An electron in a hexagonal nanocrystal with 19 facets

In nm, the crystal is cut out by x ≤ 4, z ≤ 5, x − z ≤ 5 and 2x − z ≤ 7, with their images under rotations by 60° about z. Bound the lowest eigenvalue λ of the continuum −∇² with hard walls, and the confinement energy 38.1λ/m meV for an effective mass of m = 0.04 electron masses.

Bounds are rounded outwards (lower ones down, upper ones up). Gaps, percentages and energies in meV come from the printed bounds.

facet | copies | corners | area | distance from (0, 0, 1) | copies×area/distance
x = 4 | 6 | (4, −4√3/3, 1), (4, 4√3/3, 1), (4, 4√3/3, 5), (4, −4√3/3, 5) | 32√3/3 | 4 | 16√3
z = 5 | 1 | (−4, −4√3/3, 5), (0, −8√3/3, 5), (4, −4√3/3, 5), (4, 4√3/3, 5), (0, 8√3/3, 5), (−4, 4√3/3, 5) | 32√3 | 4 | 8√3
x − z = 5 | 6 | (0, 0, −5), (2, 2√3/3, −3), (2, −2√3/3, −3) | 4√6/3 | 3√2 | 8√3/3
2x − z = 7 | 6 | (2, −2√3/3, −3), (2, 2√3/3, −3), (4, 4√3/3, 1), (4, −4√3/3, 1) | 4√15 | 8√5/5 | 15√3

The volume is 256√3/3 + 128√3/3 + 16√3 + 64√3 = 208√3, and a ball of that volume has a lower level (Faber–Krahn), so λ ≥ 0.5065. A trial state that is constant on scaled copies of the surface gives λ ≤ π²Σ(area/distance)/(3×volume) ≈ π²×72.169/(3×360.27), at most 0.6591.

The section at height z has the area S = 50√3 + 20√3 z + 2√3 z² for −5 ≤ z ≤ −3, 49√3/2 + 7√3 z + √3 z²/2 for −3 ≤ z ≤ 1 and 32√3 for 1 ≤ z ≤ 5. By Faber–Krahn in the plane it costs at least V = (2.4048255…)²π/S, so the lowest level of −f″ + Vf is a lower bound. With each slab's least V, integrate −f″ + Vf = 0.517f downwards from f(5) = 0:

down to z | largest S | V ≥ | −f′/f
4.5 | 55.43 | 0.327 | 1.97
4 | 55.43 | 0.327 | 0.936
3.5 | 55.43 | 0.327 | 0.569
3 | 55.43 | 0.327 | 0.366
2.5 | 55.43 | 0.327 | 0.228
2 | 55.43 | 0.327 | 0.117
1.5 | 55.43 | 0.327 | 0.020
1 | 55.43 | 0.327 | −0.076
0.5 | 55.43 | 0.327 | −0.180
0 | 48.71 | 0.372 | −0.278
−0.5 | 42.44 | 0.428 | −0.376
−1 | 36.59 | 0.496 | −0.476
−1.5 | 31.18 | 0.582 | −0.581
−2 | 26.20 | 0.693 | −0.692
−2.5 | 21.65 | 0.839 | −0.808
−3 | 17.54 | 1.03 | −0.917
−3.5 | 13.86 | 1.31 | −0.956
−4 | 7.794 | 2.33 | −0.283
−4.5 | 3.464 | 5.24 | 1.61
−5 | 0.8660 | 20.9 | 4.47

With no node, λ ≥ 0.517. Among states even under x → −x and y → −y, Liu's Crouzeix–Raviart bound (11355 faces) puts the first two levels above 0.513 and 0.925. Given the second, Lehmann–Goerisch turns each Ritz upper bound into a lower one, here with polynomials on 42 tetrahedra:

degree | functions | lower | upper | gap/upper | time
2 | 50 | 0.527 | 0.576 | 8.5% | 10 ms
3 | 174 | 0.5542 | 0.5565 | 0.41% | 20 ms
4 | 420 | 0.55535 | 0.55577 | 0.076% | 80 ms
6 | 1446 | 0.555581 | 0.555647 | 0.012% | 0.5 s

With 0.555581 ≤ λ ≤ 0.555647, the energy is 529.190 to 529.254 meV, of which Faber–Krahn proves 91% and the slices 93%. The lowest level that is odd under x → −x lies in [1.1218, 1.1249], by the same method, so it is 539.2 to 542.3 meV higher.